Shooting with a truncated series for a quadratic-plus-quartic potential in three dimensions

(a) A particle in three dimensions has H = −∇² + V with V = r⁴ + 9r² (ħ²/2m = 1). E₀ is its lowest energy. Enclose E₀ with a few terms of a Taylor series.
(b) E₀ is its lowest energy with angular momentum ℓ = 3. The rest is as in (a).

Bounds are rounded outwards (lower ones down, upper ones up). Gaps and percentages come from the rounded numbers as printed.

(a) The ground state has no node, so work among radial states. Here ∇²ψ = ψ″ + 2ψ′/r, with weight r².

Solve (H − E)Pφ = 0 by a series P = Σcₙrⁿ with c₀ = 1, and cut it off, leaving (H − E)Pφ = Rφ. If P > 0 and R ≥ 0, Barta's inequality gives E₀ ≥ E. If R ≤ 0 up to a first zero of P, then Pφ cut off there is a trial state, and E₀ ≤ E.

With E = 28/3 and φ = e^(−2r²), n(n + 1)cₙ = (8n − 40/3)cₙ₋₂ − 7cₙ₋₄ + cₙ₋₆. So c₂ = (8/3)/6 = 4/9 and c₄ = (224/27 − 7)/20 = 7/108. Stopping there,
  P = 7r⁴/108 + 4r²/9 + 1 > 0
  R = 7r⁸/108 − r⁶/108 + 11r⁴/81 = (7/108)r⁴(r² − 1/14)² + 1229r⁴/9072 ≥ 0
so E₀ ≥ 28/3 > 9.333.

With E = 19/2 and φ = e^(−3r²/2), n(n + 1)cₙ = (6n − 25/2)cₙ₋₂ + cₙ₋₆. So c₂ = (−1/2)/6 = −1/12 and c₄ = (−23/24)/20 = −23/480. Stopping there,
  P(3) = 1 − 3/4 − 621/160 < 0
  −R = 23r⁸/480 + r⁶/12 + 121r⁴/960 ≥ 0 up to r = 3
so E₀ ≤ 19/2 = 9.5.

So 9.333 ≤ E₀ ≤ 9.500, a gap of 1.8% of the zero-point energy. Numerically (uncertified) E₀ ≈ 9.3814. On the same scale the lower bound misses it by 0.52%, and the upper by 1.3%.

(b) Writing ψ = r³Yf(r), with Y a spherical harmonic, makes f a radial function in 9 dimensions, with ∇²f = f″ + 8f′/r and weight r⁸.

With E = 29 and φ = e^(−2r²), n(n + 7)cₙ = (8n − 9)cₙ₋₂ − 7cₙ₋₄ + cₙ₋₆. So c₂ = 7/18 and c₄ = (161/18 − 7)/44 = 35/792. Stopping there,
  P = 35r⁴/792 + 7r²/18 + 1 > 0
  R = 35r⁸/792 + 7r⁶/88 + r⁴/792 ≥ 0
so E₀ ≥ 29.

With E = 148/5 and φ = e^(−7r²/4), n(n + 7)cₙ = (7n − 121/10)cₙ₋₂ − (13/4)cₙ₋₄ + cₙ₋₆. So c₂ = (19/10)/18 = 19/180 and c₄ = (1007/600 − 13/4)/44 = −943/26400. Stopping there,
  P(3) = 1 + 19/20 − 25461/8800 < 0
  −R = 943r⁸/26400 − 70217r⁶/316800 + 325571r⁴/792000 = (943/26400)r⁴(r² − 3)² + r⁴(6451/72000 − 211r²/28800) ≥ 0 up to r = 3
so E₀ ≤ 148/5 = 29.6.

So 29.00 ≤ E₀ ≤ 29.60, a gap of 2.0% of the height above the bottom of the well. Numerically (uncertified) E₀ ≈ 29.331. On the same scale the lower bound misses it by 1.1%, and the upper by 0.92%.